Blume–Emery–Griffiths model on the strained kagome lattice, with J₁, J₂, K₁ and D

The infinite strained kagome lattice has sites (1,−1), (1,1) of type A and (2,0) of type B, repeated with periods (4,0) and (2,2), with metric R² = x² + 4y². Each site has a spin S = 0 or ±1, and H = Σ J SᵢSⱼ + Σ K Sᵢ²Sⱼ² + Σ D Sᵢ², counting each pair once, with couplings labelled by symmetry class.

class | R² | example | pairs per site
1 | 4 | (−1,1) to (1,1), A–A | 2/3
2 | 5 | (1,1) to (2,0), A–B | 4/3

Bound the ground-state energy per site, E₀, for (J₁, J₂, K₁, D) = (8, −7, 3, −1), (8, 6, 2, −1) and (−6, −3, −2, 3).

With spatial averages Q = ⟨S²⟩, C = ⟨SᵢSⱼ⟩ and X = ⟨Sᵢ²Sⱼ²⟩, the energy per site is E = (2/3)J₁C₁ + (4/3)J₂C₂ + (2/3)K₁X₁ + (2/3)DQ_A + (1/3)DQ_B. An inequality that holds in every state of a small cluster can be averaged over all the cluster's symmetry images. That makes it a linear constraint on these moments in any configuration, periodic or not. Below, a, b, c, … are the values on a cluster's sites, in order, and brackets give the classes of their pairs. Each step adds a constraint that the last optimum violates, and minimizes E again. The steps were picked from a wider search, with the final certificate known.

For (8, −7, 3, −1), E = −(2/3)Q_A − (1/3)Q_B + (16/3)C₁ − (28/3)C₂ + 2X₁. Term by term, E ≥ −47/3 at the moments (Q_A, Q_B, C₁, C₂, X₁) = (1, 1, −1, 1, 0).
On the pair a (−1,1), b (1,1) [types AA; in class 1], ab + a²b² ≥ 0 in all 3² states, so L₁ = C₁ + X₁ ≥ 0. It was −1 at the last optimum; now linear programming gives E ≥ −41/3 at (1, 1, −1, 1, 1).
On the triangle a (−1,1), b (1,1), c (0,2) [types AAB; ab in class 1; ac, bc in 2], a² + b² + ab − ac − bc − a²b² ≥ 0 in all 3³ states, so L₂ = 2Q_A + C₁ − 2C₂ − X₁ ≥ 0. It was −2; now E ≥ −31/3 at (1, 1, 0, 1, 0).
On the sites of L₁, −a² − b² + a²b² ≥ −1 in all 3² states, so L₃ = 1 − 2Q_A + X₁ ≥ 0. It was −1; now E ≥ −16/3 at (1/2, 1, 0, 1/2, 0).
The certificate is E + 16/3 = (2/3)L₁ + (14/3)L₂ + 5L₃ + (1/3)(1 − Q_B) + X₁, in which no term is negative. From above, a search of periodic cells suggests S = 0 where x − y ≡ 0 mod 4; otherwise S = +1 (3-site cell). Per cell SᵢSⱼ sums to 0 over 2 and 2 over 4 pairs, which matches the optimum, so E₀ = −16/3.
Relative to the ordering energy (a uniformly random configuration’s energy minus this one’s), 2/9 + 16/3 = 50/9, the gap went 186%, 150%, 90%, 0, and dropping one constraint reopens it to 12% (L₁), 150% (L₂) or 90% (L₃). For general couplings the multipliers are (2J₁ + 2J₂)/3 on L₁, −2J₂/3 on L₂, (−2J₂ − D)/3 on L₃, −D/3 on (1 − Q_B) and (2K₁ + D − 2J₁ − 2J₂)/3 on X₁. Varying J₂ alone, the proof holds for −8 ≤ J₂ ≤ −11/2. Above −11/2 the structure is beaten by S = +1 where x + y ≡ 0 mod 4; otherwise S = −1 (3-site cell), with moments (1, 1, −1, 0, 1).

For (8, 6, 2, −1), E = −(2/3)Q_A − (1/3)Q_B + (16/3)C₁ + 8C₂ + (4/3)X₁. With L₁ to L₃, E ≥ −13 at (1, 1, −1, −1, 1).
On the sites of L₂, a² + b² + ab + ac + bc − a²b² ≥ 0 in all 3³ states, so L₄ = 2Q_A + C₁ + 2C₂ − X₁ ≥ 0. It was −2; now E ≥ −5 at (1, 1, −1, 0, 1).
The certificate is E + 5 = (4/3)L₁ + 4L₃ + 4L₄ + (2/3)(1 − Q_A) + (1/3)(1 − Q_B). Take S = +1 where x + y ≡ 0 mod 4; otherwise S = −1 (3-site cell). Per cell SᵢSⱼ sums to −2 over 2 and 0 over 4 pairs, which matches the optimum, so E₀ = −5.
Relative to the ordering energy, −2/27 + 5 = 133/27, the gap went 162%, 0, and dropping one constraint reopens it to 20% (L₁), 81% (L₃) or 162% (L₄). In this structure (0,2) and its periodic copies can each change at no cost, and no two share a term, so the residual entropy is at least (1/3) ln 2 per site.

For (−6, −3, −2, 3), E = 2Q_A + Q_B − 4C₁ − 4C₂ − (4/3)X₁. With L₁ to L₄, E ≥ −22/3 at (1, 0, 1, 1, 1).
On (2,0), (1,1) [types BA; in class 2], a² − ab ≥ 0 in all 3² states, so L₅ = Q_B − C₂ ≥ 0. It was −1; now E ≥ −19/3 at (1, 1, 1, 1, 1).
The certificate is E + 19/3 = L₂ + L₅ + 5(1 − C₁) + (1 − C₂) + (1/3)(1 − X₁). Take S = +1 everywhere. Per cell SᵢSⱼ sums to 2 over 2 and 4 over 4 pairs, which matches the optimum, so E₀ = −19/3.
Relative to the ordering energy, 38/27 + 19/3 = 209/27, the gap went 13%, 0, and dropping one constraint reopens it to 26% (L₂) or 13% (L₅). As Q_A = 1 + (1/2)L₂ + (1/2)(1 − C₁) − (1 − C₂) − (1/2)(1 − X₁), and Q_A ≤ 1 always, any configuration within ε of E₀ has 1 − (3/2)ε ≤ Q_A ≤ 1.

The searches whose results were kept took 0.02 s, with candidate clusters and inequalities already listed.